A lower bound on the ¹D energy of Ba⁵⁰⁺ from three moments of the distance between electrons

In Ba⁵⁰⁺, N = 6 electrons move around a fixed nucleus of charge Z = 56. In atomic units their nonrelativistic Hamiltonian is H = Σ h_i + Σ 1/r_ij, with h = −½∇² − Z/r and the second sum over the 15 pairs. We bound E, the lowest energy with total spin S = 0, orbital angular momentum L = 2 and even parity, in the continuum and not just in a basis set. H conserves those and the z components of S and L, so we fix them all. States and levels of H always mean those of this sector. Working is shown rounded, but the final bounds have been verified in interval arithmetic from the exact integrals. Bounds on E are rounded outwards, and the windows between them come from the printed numbers. Some other working uses unrounded values, so its last digits may not match, and a number printed as zero may only be small.

Shells and pairs
The levels of h are −Z²/2n², which is −1568 for the K shell (1s) and −392 for the L shell (2s and 2p). Call everything orthogonal to them external, or X. There h ≥ −Z²/18 = −174.2. The lowest occupation of the shells is K²L⁴, with a one-electron energy of −(3/2)Z² = −4704. It has two ¹D terms, from the configurations A = 1s² 2s² 2p² and B = 1s² 2p⁴.

The mean of any function of r₁₂ in a pair state is a combination of the direct and exchange radial integrals F^k and G^k of its k-th Legendre component. For Z = 1 these are:
integral | r₁₂ | 1/r₁₂ | 1/r₁₂²
F⁰(1s,1s) | 35/16 | 5/8 | 2/3
F⁰(1s,2s) | 1007/162 | 17/81 | 0.09007
G⁰(1s,2s) | −896/19683 | 16/729 | 512/10935
F⁰(1s,2p) | 2549/486 | 59/243 | 0.08833
G¹(1s,2p) | −896/2187 | 112/2187 | 256/3645
F⁰(2s,2s) | 2167/256 | 77/512 | 4/105
F⁰(2s,2p) | 2001/256 | 83/512 | 17/420
G¹(2s,2p) | −837/256 | 45/512 | 3/56
F⁰(2p,2p) | 1815/256 | 93/512 | 11/210
F²(2p,2p) | −165/256 | 45/512 | 2/21

They scale as 1/Z, Z and Z². Here are the pair states at Z = 56, with the mean number of pairs that the ¹D terms have in each.
pair | number in A | number in B | integrals | ⟨r₁₂⟩ | ⟨1/r₁₂⟩ | ⟨1/r₁₂²⟩
1s² ¹S | 1 | 1 | F⁰ | 0.03906 | 35.00 | 2091
1s2s ¹S | 1 | 0 | F⁰ + G⁰ | 0.1102 | 12.98 | 429.3
1s2s ³S | 3 | 0 | F⁰ − G⁰ | 0.1118 | 10.52 | 135.6
1s2p ¹P° | 1 | 2 | F⁰ + (1/3)G¹ | 0.09122 | 14.55 | 350.4
1s2p ³P° | 3 | 6 | F⁰ − (1/3)G¹ | 0.09610 | 12.64 | 203.6
2s² ¹S | 1 | 0 | F⁰ | 0.1512 | 8.422 | 119.5
2s2p ¹P° | 1 | 0 | F⁰ + (1/3)G¹ | 0.1201 | 10.72 | 182.9
2s2p ³P° | 3 | 0 | F⁰ − (1/3)G¹ | 0.1590 | 7.438 | 70.93
2p² ¹S | 0 | 1/3 | F⁰ + (2/5)F² | 0.1220 | 12.14 | 283.7
2p² ³P | 0 | 3 | F⁰ − (1/5)F² | 0.1289 | 9.188 | 104.5
2p² ¹D | 1 | 8/3 | F⁰ + (1/25)F² | 0.1261 | 10.37 | 176.2
The pairs 2s² ¹S and 2p² ¹S have the same symmetry. The element between them, −G¹(2s,2p)/√3, is 0.03371 for r₁₂, −2.842 for 1/r₁₂ and −96.99 for 1/r₁₂². That is all that connects A and B, with a factor √3/3.

The upper bound
Summed over the pairs, the repulsion is 35.00 + 12.98 + 3·10.52 + 14.55 + 3·12.64 + 8.422 + 10.72 + 3·7.438 + 10.37 = 183.9 in A, likewise 199.2 in B, and −1.6 between them. The lower eigenvalue of that matrix is 183.7, so the hydrogenic state has the energy −4520.3. With Z − q in place of Z in its orbitals, it has −(3/2)(Z² − q²) + 3.280(Z − q). That is least at q = 1.09, and gives E ≤ −4522.1. Hydrogenic orbitals with the separate charges 55.7 for 1s, 54.4 for 2s and 53.4 for 2p, made orthogonal in order of n, give E ≤ −4523.0 from A alone.

A first lower bound
Bazley's inequality says that 1/r₁₂ ≥ Π(Π r₁₂ Π)⁻¹Π for any projector Π on pair states. For each pair we may choose Π according to where the other electrons are, since that commutes with everything that acts on the pair. Take Π to project on the KK, KL or LL pair states, whichever makes the number of K electrons 2. The resulting Hamiltonian conserves the occupation of the shells. With two K electrons, each pair within the K and L shells keeps a repulsion of 1/⟨r₁₂⟩. The exception is 2s² ¹S with 2p² ¹S, whose 2 × 2 matrix has to be inverted. That gives them 7.050 and 8.735, with −1.948 between them. All other pairs keep nothing.

In K²L⁴ the repulsion kept is 25.60 + 9.075 + 3·8.943 + 10.96 + 3·10.41 + 7.050 + 8.325 + 3·6.288 + 7.927 = 145.9 in A, likewise 157.3 in B, and −1.1 between them. The lower eigenvalue of that matrix is 145.7, which gives an energy of −4558.3. In K²L³X, the K and L electrons must have spin 1/2. Of such terms, 1s² 2s² 2p with 1s² 2p³ ²P° keeps the least repulsion, 25.60 + 9.075 + 3·8.943 + (1/2)·10.96 + (3/2)·10.41 + 7.050 + (1/2)·8.325 + (3/2)·6.288 = 103.2 in 1s² 2s² 2p, likewise 112.9 in 1s² 2p³, and −1.6 between them. The lower eigenvalue of that matrix is 103.0. In the same way, each other occupation that occurs in the sector has a floor under its energy.
occupation | one-electron energy ≥ | lowest term | repulsion kept | floor
K²L³X | −4486.2 | 1s² 2s² 2p with 1s² 2p³ ²P° | 103.0 | −4383.2
K²L²X² | −4268.4 | 1s² 2s² with 1s² 2p² ¹S | 68.1 | −4200.3
KL⁵ | −3528.0 | – | 0 | −3528.0
KL⁴X | −3310.2 | – | 0 | −3310.2
KL³X² | −3092.4 | – | 0 | −3092.4
L⁶ | −2352.0 | – | 0 | −2352.0
L⁵X | −2134.2 | – | 0 | −2134.2
L⁴X² | −1916.4 | – | 0 | −1916.4
Of the remaining occupations that symmetry doesn't rule out, K²LX³ has the lowest floor, −4007.1.
Every floor is higher, so E ≥ −4558.3.

Spending the spare energy
The other occupations have energy to spare, and we can trade it for more repulsion in the lowest one. Write V = 1/r₁₂, W = Π(Π r₁₂ Π)⁻¹Π and Q = 1 − Π. Bazley's inequality loses Δ = ΠVΠ − W. For any operator Y, expanding (1 − r₁₂Y)†V(1 − r₁₂Y) ≥ 0 gives V ≥ Y + Y† − Y†r₁₂Y. With Y = (1 − τ)W + τVΠ, that is V ≥ ΠVΠ − (1 − τ)²Δ + τ(QVΠ + ΠVQ). The last term takes the pair out of Π, and we remove it by completing a square with any κ > 0:
V ≥ ΠVΠ − (1 − τ)²Δ − τ²σ²/κ − κQ, where σ² = ΠV²Π − (ΠVΠ)².
The best τ is Δκ/(Δκ + σ²), which recovers τΔ. In return, a pair that is outside Π now attracts with strength κ. We use this only where the other electrons' shells are those of K²L⁴ less a pair in Π, with its own κ and τ for KK, KL and LL pairs, and keep Bazley's inequality elsewhere.

For example, 1s2p ³P° has Δ = 12.64 − 1/0.09610 = 2.23 and σ² = 203.6 − 12.64² = 43.8. For small κ a class of pairs recovers about κΔ²/σ². Summed over the pairs:
pairs | Δ | σ² | Δ²/σ² in A
KK | 9.40 | 866 | 0.10
KL | 18.9 in A, 20.6 in B | 605 in A, 540 in B | 0.59
LL | 9.66 in A, 11.9 in B, −0.516 between | 224 in A, 286 in B, −22.3 between | 0.42

Each other occupation pays for every pair whose removal leaves the same shells as removing a pair from K²L⁴. Its spare energy, the height of its floor above −4558.3, has to cover both that payment and the gain in the bound.
occupation | spare energy | payment
K²L³X | 175.0 | 2κ_KL + 3κ_LL
K²L²X² | 357.9 | κ_LL
KL⁵ | 1030 | 5κ_KK + 10κ_KL
KL⁴X | 1248 | κ_KK + 4κ_KL
KL³X² | 1466 | κ_KL
L⁶ | 2206 | 15κ_KK
L⁵X | 2424 | 5κ_KK
L⁴X² | 2642 | κ_KK

The occupation with the least to spare for each payment is K²L³X. A unit of its spare energy buys at first 0.59/2 = 0.30 from KL pairs or 0.42/3 = 0.14 from LL pairs. It pays nothing for KK pairs, so only the other occupations limit κ_KK. We optimize the prices in several forms, to two digits, and note which occupation has the least left over.
form | κ_KK | κ_KL | κ_LL | least left over | gain
all equal | 31 | 31 | 31 | K²L³X | 17.2
only KK pairs | 140 | 0 | 0 | L⁶ | 5.7
only KK and KL pairs | 72 | 65 | 0 | KL⁵ | 16.8
only KK and LL pairs | 140 | 0 | 54 | K²L³X | 12.4
all free | 110 | 42 | 23 | K²L³X | 20.7

The proof
KK pairs: σ²/κ is 866/110 = 7.87, so take τ = 0.54 ≈ 9.40/(9.40 + 7.87). The loss is 0.46²·9.40 + 0.54²·7.87 = 4.28.
KL pairs: σ²/κ is 605/42 = 14.4, so take τ = 0.57 ≈ 18.9/(18.9 + 14.4). The loss is 0.43²·18.9 + 0.57²·14.4 = 8.19 in A, 7.98 in B.
LL pairs: σ²/κ is 224/23 = 9.74, so take τ = 0.50 ≈ 9.66/(9.66 + 9.74). The loss is 0.50²·9.66 + 0.50²·9.74 = 4.85 in A, 6.10 in B, −0.371 between.
So K²L⁴ keeps a repulsion of 166.5 in A, 180.8 in B and −1.3 between them, with the lower eigenvalue 166.4, for an energy of −4537.6. After paying, the lowest other floors are −4383.2 − 2·42 − 3·23 = −4536.2 for K²L³X, −3528.0 − 5·110 − 10·42 = −4498.0 for KL⁵ and −4200.3 − 23 = −4223.3 for K²L²X².

Result
−4537.6 ≤ E ≤ −4523.0. The window of 14.6 is 7.9% of the hydrogenic state's repulsion, where Bazley's inequality alone left 35.3.